Frustrating spins 3/2 on a polyhedron of 6 triangles and 1 quadrilateral

All 6 sites have spin s = 3/2. H = Σ J Sᵢ·Sⱼ over 11 bonds:
J = 2 on 1–2, 1–3
J = 1 on 2–4, 3–4, 4–5, 4–6
J = x on 1–4, 2–3, 2–6, 3–5, 5–6
As x rises from 0, bound the first point x* at which the ground state's total spin changes.

Bounds are rounded outwards (lower ones down, upper ones up), and the intercepts and slopes of the states' lines are rounded up. Percentages come from the printed bounds.

Write H = A + xB. For x ≤ 0, Lieb–Mattis applies to the sublattices {1,4} and {2,3,5,6}, of spins 2×3/2 = 3 and 4×3/2 = 6, so S = 3. Let E be the lowest energy with S = 3, and F that of the other 9 sectors. Certified diagonalization (<0.1 s) gives, at x = 0:
S | multiplets | energy ≥ | slope ⟨B⟩ ≤
0 | 34 | −18.001 | 0.751
1 | 90 | −19.286 | 2.945
2 | 120 | −20.684 | 6.203
3 | 120 | −22.121 | 10.485
4 | 96 | −18.450 | 10.397
5 | 64 | −13.666 | 10.399
6 | 35 | −7.739 | 10.429
The 3 sectors left out have energy ≥ −0.604.

Split B into solvable pieces, with S(…) summing spins:
  S(2,5)·S(3,6) ≥ −3×(3 + 1) = −12
  S₁·S₄ ≥ −(3/2)×(3/2 + 1) = −3.75
So B ≥ −12 − 3.75 = −15.75. By Weyl, F ≥ −20.684 − 15.75x while E's state at x = 0 gives E ≤ −22.12 + 10.485x, so x* ≥ 1.436/26.235 ≥ 0.0547.

E and F are concave, so they lie above their chords and below their states' lines ⟨A⟩ + x⟨B⟩. The spin holds while one of E's lines is under F's chords, and has changed once one of F's lines is under E's chords. A coarse scan first finds the spin changed at x = 0.5, so start there.
x = 0.5: E ≥ −17.087 with line −21.807 + 9.442x, and F ≥ −18.128 (S = 1) with line −18.934 + 1.614x.
  −22.12 + 10.485x minus F's chord is −1.436 at 0 and 1.2505 at 0.5, so x* ≥ 0.5×1.436/2.6865 ≥ 0.26.
  S = 2's line from x = 0, −20.683 + 6.203x, minus E's chord is 1.438 at 0 and −0.4945 at 0.5, so x* ≤ 0.5×1.438/1.9325 ≤ 0.38.
x = 0.3: E ≥ −19.038 with line −22.042 + 10.017x, and F ≥ −18.914 (S = 2) with line −20.586 + 5.577x.
  [0, 0.3] is safe: at worst, at 0.3, −19.036 < −18.914.
  −22.042 + 10.017x minus F's chord is −0.1229 at 0.3 and 1.0945 at 0.5, so x* ≥ 0.3 + 0.2×0.1229/1.2174 ≥ 0.3201.
  −20.586 + 5.577x minus E's chord is 0.1251 at 0.3 and −0.7105 at 0.5, so x* ≤ 0.3 + 0.2×0.1251/0.8356 ≤ 0.3300.
x = 0.335: E ≥ −18.6881 with line −22.0168 + 9.9367x, and F ≥ −18.7201 (S = 2) with line −20.5605 + 5.4941x.
  −22.0168 + 9.9367x minus F's chord is −0.12179 at 0.3 and 0.0320945 at 0.335, so x* ≥ 0.3 + 0.035×0.12179/0.1538845 ≥ 0.3277.
  −20.5605 + 5.4941x minus E's chord is 0.12573 at 0.3 and −0.0318765 at 0.335, so x* ≤ 0.3 + 0.035×0.12573/0.1576065 ≤ 0.3280.

So 0.3277 ≤ x* ≤ 0.3280. The width is 0.092% of the lower end, and Weyl's bound reached 17% of that end. To first order in x, S = 2 would cross at (−20.684 + 22.121)/(10.485 − 6.203) ≈ 0.336. Classical spins start to cant near 0.317. Further diagonalization finds a ground state with S = 2 at x = 0.329; S = 1 at x = 0.5; S = 0 at x = 1, 1.5, 2, 3, 5 and 10.